Ising model on the Shastry–Sutherland lattice, with J₁, J₂, J₄, W and h

The infinite Shastry–Sutherland lattice has sites (1,−2), (−2,−1), (2,1), (−1,2), repeated with periods (6,0) and (0,6), with metric R² = x² + y². Each site has a spin σ = ±1, and H = Σ J σᵢσⱼ + Σ W σᵢσⱼσₖ − Σ h σᵢ, counting each pair once, with couplings labelled by symmetry class. W acts on every image of the right triangle (1,−2), (2,1), (−1,2) (2 per site).

class | R² | example | pairs per site
1 | 8 | (4,−1) to (2,1) | 1/2
2 | 10 | (2,1) to (−1,2) | 2
4 | 32 | (1,−2) to (5,2) | 1/2

Bound the ground-state energy per site, E₀, for (J₁, J₂, J₄, W, h) = (4, 1, 2, 1, 3), (3, 2, −1, 1, 1), (4, 2, −1, 1, 13), (12, 5, −6, −3, 13) and (12, 4, −2, 2, 1).

With spatial averages M = ⟨σ⟩, C = ⟨σᵢσⱼ⟩ and T = ⟨σᵢσⱼσₖ⟩, the energy per site is E = (1/2)J₁C₁ + 2J₂C₂ + (1/2)J₄C₄ + 2WT − hM. An inequality that holds in every state of a small cluster can be averaged over all the cluster's symmetry images. That makes it a linear constraint on these moments in any configuration, periodic or not. Below, a, b, c, … are the values on a cluster's sites, in order, and brackets give the classes of their pairs. Each step adds a constraint that the last optimum violates, and minimizes E again. The steps were picked from a wider search, with the final certificate known.

For (4, 1, 2, 1, 3), E = −3M + 2C₁ + 2C₂ + C₄ + 2T. Term by term, E ≥ −10 at the moments (M, C₁, C₂, C₄, T) = (1, −1, −1, −1, −1).
On the pair a (4,−1), b (2,1) [in class 1], L₁ = ⟨(1−a)(1−b)⟩ = 1 − 2M + C₁ ≥ 0. It was −2 at the last optimum; now linear programming gives E ≥ −7 at (0, −1, −1, −1, −1).
On the triangle a (1,−2), b (2,1), c (5,2) [ab, bc in class 2; ac in 4], ⟨(a+b+c)²⟩ = 3 + 4C₂ + 2C₄ ≥ 1, as the sum is odd, so L₂ = 1 + 2C₂ + C₄ ≥ 0. It was −2; now E ≥ −5 at (0, −1, −1, 1, −1).
On (2,1), (−1,2), (1,4) [bc in 1; ab, ac in 2], (a+b+c)² ≥ 1 gives L₃ = 1 + C₁ + 2C₂ ≥ 0. It was −2, but (0, −1, 0, −1, −1) still reaches −5.
On the square a (1,−2), b (−2,−1), c (2,1), d (−1,2), add these lines, whose means follow the arrows:
  ab + ac + bd + cd → 4C₂
  2(abc + abd + acd + bcd) → 8T
Over 2⁴ states the least sum is −4, so L₄ = 1 + C₂ + 2T ≥ 0. It was −1; now E ≥ −4 at (0, −1, 0, −1, −1/2).
The certificate is E + 4 = (3/2)L₁ + (1/2)L₂ + L₄ + (1/2)(1 + C₁) + (1/2)(1 + C₄), in which no term is negative. From above, a search of periodic cells suggests σ = −1 only at (1,−8), (4,−7), (1,−2), (−2,−1), (−10,1), (2,1), (−7,2), (−1,2), with periods (6,6), (12,−12) (16-site cell). Per cell 8 of 8, 16 of 32 and 8 of 8 pairs are antiparallel, which matches the optimum, so E₀ = −4.
Relative to the ordering energy (a uniformly random configuration’s energy minus this one’s), 4, the gap went 150%, 75%, 25%, 25%, 0, and dropping one constraint reopens it to 75% (L₁) or 25% (L₄). Dropping just L₂ costs nothing. For general couplings the multipliers are h/2 on L₁, (2J₂ − W)/2 on L₂, W on L₄, (J₁ − h)/2 on (1 + C₁) and (J₄ + W − 2J₂)/2 on (1 + C₄). Varying h alone, the proof holds for 0 ≤ h ≤ 4.

For (3, 2, −1, 1, 1), E = −M + (3/2)C₁ + 4C₂ − (1/2)C₄ + 2T. With L₁ to L₄, E ≥ −4 at (1, 1, −1, 1, 0).
On (2,1), (−1,2) [in class 2], L₅ = ⟨(1−a)(1−b)⟩ = 1 − 2M + C₂ ≥ 0. It was −2; now E ≥ −10/3 at (1/3, −1/3, −1/3, 1, −1/3).
The certificate is E + 10/3 = (1/6)L₁ + (4/3)L₃ + L₄ + (1/3)L₅ + (1/2)(1 − C₄). Take σ = −1 only where y ≡ 1, 5 mod 9 (12-site cell). Per cell 4 of 6, 16 of 24 and 0 of 6 pairs are antiparallel, which matches the optimum, so E₀ = −10/3.
Relative to the ordering energy, 10/3, the gap went 20%, 0, and dropping one constraint reopens it to 5.0% (L₁), 80% (L₃), 50% (L₄) or 20% (L₅). The simpler choice of σ = −1 only where x ≡ 1 mod 2 (4-site cell) has moments (0, 1, −1, 1, 0), so the certificate's nonzero term is L₁ = 2, and it lies (1/6)·2 = 1/3 above the lower bound.

For (4, 2, −1, 1, 13), E = −13M + 2C₁ + 4C₂ − (1/2)C₄ + 2T. With L₁ to L₅, E ≥ −19/2 at (1, 1, 1, 1, −1).
On (1,−2), (2,1), (−1,2) [bc in class 2; abc in T], ⟨(1−a)(1−b)(1+c) + (1−a)(1+b)(1−c)⟩ = 2 − 2M − 2C₂ + 2T, so L₆ = 1 − M − C₂ + T ≥ 0. It was −2; now E ≥ −8 at (1/2, 0, 0, 1, −1/2).
On a (1,−2), b (−2,−1), c (4,−1), d (2,1), e (−1,2), f (5,2), g (1,4), add:
  −(a + b + c + d + e + g) → −6M
  2eg → 2C₁
  ac → C₂
  −2af → −2C₄
  bg − cg → 0, in a further class 5, with R² = 34
  bc − ag → 0, in a further class 6, with R² = 36
  2dfg + abd + abe + ade + bde → 6T
Over 2⁷ states the least sum is −7, so L₇ = 7 − 6M + 2C₁ + C₂ − 2C₄ + 6T ≥ 0. It was −1; now E ≥ −31/4 at (1/2, 0, 0, 1/2, −1/2).
The certificate is E + 31/4 = (3/2)L₁ + (1/16)L₄ + (65/16)L₅ + (3/8)L₆ + (1/4)L₇. Take σ = −1 only at (4,−7), (−1,−4), (7,−2), (2,1), (−7,2), (−2,5), (8,7), (−5,10), with periods (18,0), (0,18) (36-site cell). Per cell 8 of 18, 32 of 72 and 0 of 18 pairs are antiparallel, and the moments are (5/9, 1/9, 1/9, 1, −1/3), so −31/4 ≤ E₀ ≤ −139/18. The gap, (1/16)·(4/9) = 1/36, comes from L₄ = 4/9. The search did not close it.
Relative to the ordering energy, 139/18, the gap went 23%, 3.6%, 0.36%, and dropping one constraint widens it to 27% (L₁), 1.1% (L₄), 101% (L₅), 10% (L₆) or 3.6% (L₇). The simpler choice of σ = −1 only where y ≡ 1, 5 mod 9 (12-site cell) has moments (1/3, −1/3, −1/3, 1, −1/3), so the certificate's nonzero term is L₆ = 2/3, and it lies (3/8)·(2/3) = 1/4 above the lower bound.

For (12, 5, −6, −3, 13), E = −13M + 6C₁ + 10C₂ − 3C₄ − 6T. With L₁ to L₇, E ≥ −56/3 at (1/3, −1/3, −1/3, 1, 1).
On the sites of L₆, ⟨(1−a)(1−b)(1−c) + (1−a)(1+b)(1+c)⟩ = 2 − 2M + 2C₂ − 2T, so L₈ = 1 − M + C₂ − T ≥ 0. It was −2/3; now E ≥ −15 at (0, −1, 0, 1, 1).
On the sites of L₄, add:
  ab + ac + bd + cd → 4C₂
  −2(abc + abd + acd + bcd) → −8T
Over 2⁴ states the least sum is −4, so L₉ = 1 + C₂ − 2T ≥ 0. It was −1; now E ≥ −44/3 at (1/3, −1/3, −1/3, 1, 1/3).
On a (1,−2), b (2,1), c (−1,2), d (5,2), e (1,4), add:
  −(a + d) − 2(b + c + e) → −8M
  2ce → 2C₁
  2(bc + be) + ab + bd → 6C₂
  −2ad → −2C₄
  −2(abc + bde) → −4T
Over 2⁵ states the least sum is −6, so L₁₀ = 3 − 4M + C₁ + 3C₂ − C₄ − 2T ≥ 0. It was −4/3; now E ≥ −12 at (0, −1, 0, 1, 1/2).
On the sites of L₁₀, add:
  ce → C₁
  −ad → −C₄
  −(abc + bde) → −2T
Over 2⁵ states the least sum is −2, so L₁₁ = 2 + C₁ − C₄ − 2T ≥ 0. It was −1; now E ≥ −80/7 at (1/7, −5/7, −1/7, 1, 1/7).
On a (1,−2), b (−2,−1), c (4,−1), d (2,1), e (−1,2), f (5,2), g (1,4), k (4,5), add:
  −(a + b + f + k) − 2d − 5(e + g) → −16M
  12eg → 12C₁
  5(de + dg) + 2(be + gk) + ab + ad + df + fk → 18C₂
  −6af → −6C₄
  bd + dk − (ae + fg) → 0, in a further class 3, with R² = 20
  2(bg + ek) − 2(ce + cg) → 0, in class 5
  −(abd + dfk) − 5(ade + dfg) → −12T
Over 2⁸ states the least sum is −20, so L₁₂ = 10 − 8M + 6C₁ + 9C₂ − 3C₄ − 6T ≥ 0. It was −4/7; now E ≥ −56/5 at (1/5, −3/5, −1/5, 1, 0).
The certificate is E + 56/5 = (13/10)L₁ + (1/2)L₃ + (9/5)L₁₀ + (2/5)L₁₂. Take σ = −1 only at (1,−8), (7,−8), (−2,−7), (−7,−4), (5,−4), (1,−2), (10,−1), (−4,1), (2,1), (−7,2), (5,2), (13,4), (−2,5), (2,7), (8,7), (−2,11), with periods (18,−6), (6,18) (40-site cell). Per cell 16 of 20, 48 of 80 and 0 of 20 pairs are antiparallel, which matches the optimum, so E₀ = −56/5.
Relative to the ordering energy, 56/5, the gap went 67%, 34%, 31%, 7.1%, 2.0%, 0, and dropping one constraint reopens it to 12% (L₁), 3.6% (L₃), 12% (L₁₀) or 2.0% (L₁₂). For general couplings the multipliers are (2J₁ − 4J₂ + 10W + 3h)/10 on L₁, (2J₂ + 3W)/2 on L₃, (6J₂ + 5W + 3h − 3J₁)/10 on L₁₀, (J₁ − 2J₂ − 5W − h)/10 on L₁₂ and (2W − J₄)/2 on (1 − C₄). Varying J₄ alone, the proof holds for J₄ ≤ −6.

For (12, 4, −2, 2, 1), E = −M + 6C₁ + 8C₂ − C₄ + 4T. With L₁ to L₁₂, E ≥ −9 at (0, −1, 0, 1, −1/2).
On the sites of L₁₀, add:
  ce → C₁
  −ad → −C₄
  abc + bde → 2T
Over 2⁵ states the least sum is −2, so L₁₃ = 2 + C₁ − C₄ + 2T ≥ 0. It was −1; now E ≥ −8 at (0, −1, 0, 0, −1/2).
On a (1,−2), b (−2,−1), c (−4,1), d (2,1), e (−1,2), f (5,2), g (1,4), k (−2,5), add:
  a − c → 0
  2bc + eg → 3C₁
  2(ad + de) + ab + be − (ce + gk) → 4C₂
  −(af + dk) → −2C₄
  ae + bd − (ck + fg) → 0, in class 3
  fk − ak → 0, in a further class 7, with R² = 58
  3(abd + abe + ade + bde) + cek + dfg → 14T
Over 2⁸ states the least sum is −9, so L₁₄ = 9 + 3C₁ + 4C₂ − 2C₄ + 14T ≥ 0. It was −1; now E ≥ −39/5 at (0, −1, 0, 1/5, −2/5).
On a (1,−2), b (−2,−1), c (−4,1), d (2,1), e (−1,2), f (5,2), g (1,4), k (−2,5), l (4,5), m (2,7), add:
  a + f − (c + e + g + m) → −2M
  2(bc + lm) + eg → 5C₁
  2(de + dg) + ad + df − (ce + gm) → 4C₂
  −2dk → −2C₄
  ae + fg − (ck + km) → 0, in class 3
  2(abd + abe + bde + dfl + dgl + fgl) + ade + cek + dfg + gkm → 16T
Over 2¹⁰ states the least sum is −11, so L₁₅ = 11 − 2M + 5C₁ + 4C₂ − 2C₄ + 16T ≥ 0. It was −4/5; now E ≥ −23/3 at (0, −1, 0, 1/3, −1/3).
The certificate is E + 23/3 = (1/3)L₁ + (11/3)L₃ + (2/3)L₁₃ + (1/6)L₁₅ + (1/2)(1 + C₁). Take σ = −1 only at (1,−8), (−2,−7), (4,−7), (1,−2), (7,−2), (−2,−1), (2,1), (−1,2), (7,4), (−4,7), (2,7), (−1,8), with periods (12,0), (6,18) (24-site cell). Per cell 12 of 12, 24 of 48 and 4 of 12 pairs are antiparallel, which matches the optimum, so E₀ = −23/3.
Relative to the ordering energy, 23/3, the gap went 17%, 4.3%, 1.7%, 0, and dropping one constraint reopens it to 3.6% (L₁), 83% (L₃), 4.3% (L₁₃) or 1.7% (L₁₅). As C₂ = (1/2)L₃ − (1/2)(1 + C₁), any configuration within ε of E₀ has −ε ≤ C₂ ≤ (3/22)ε.

The searches whose results were kept took 2 s.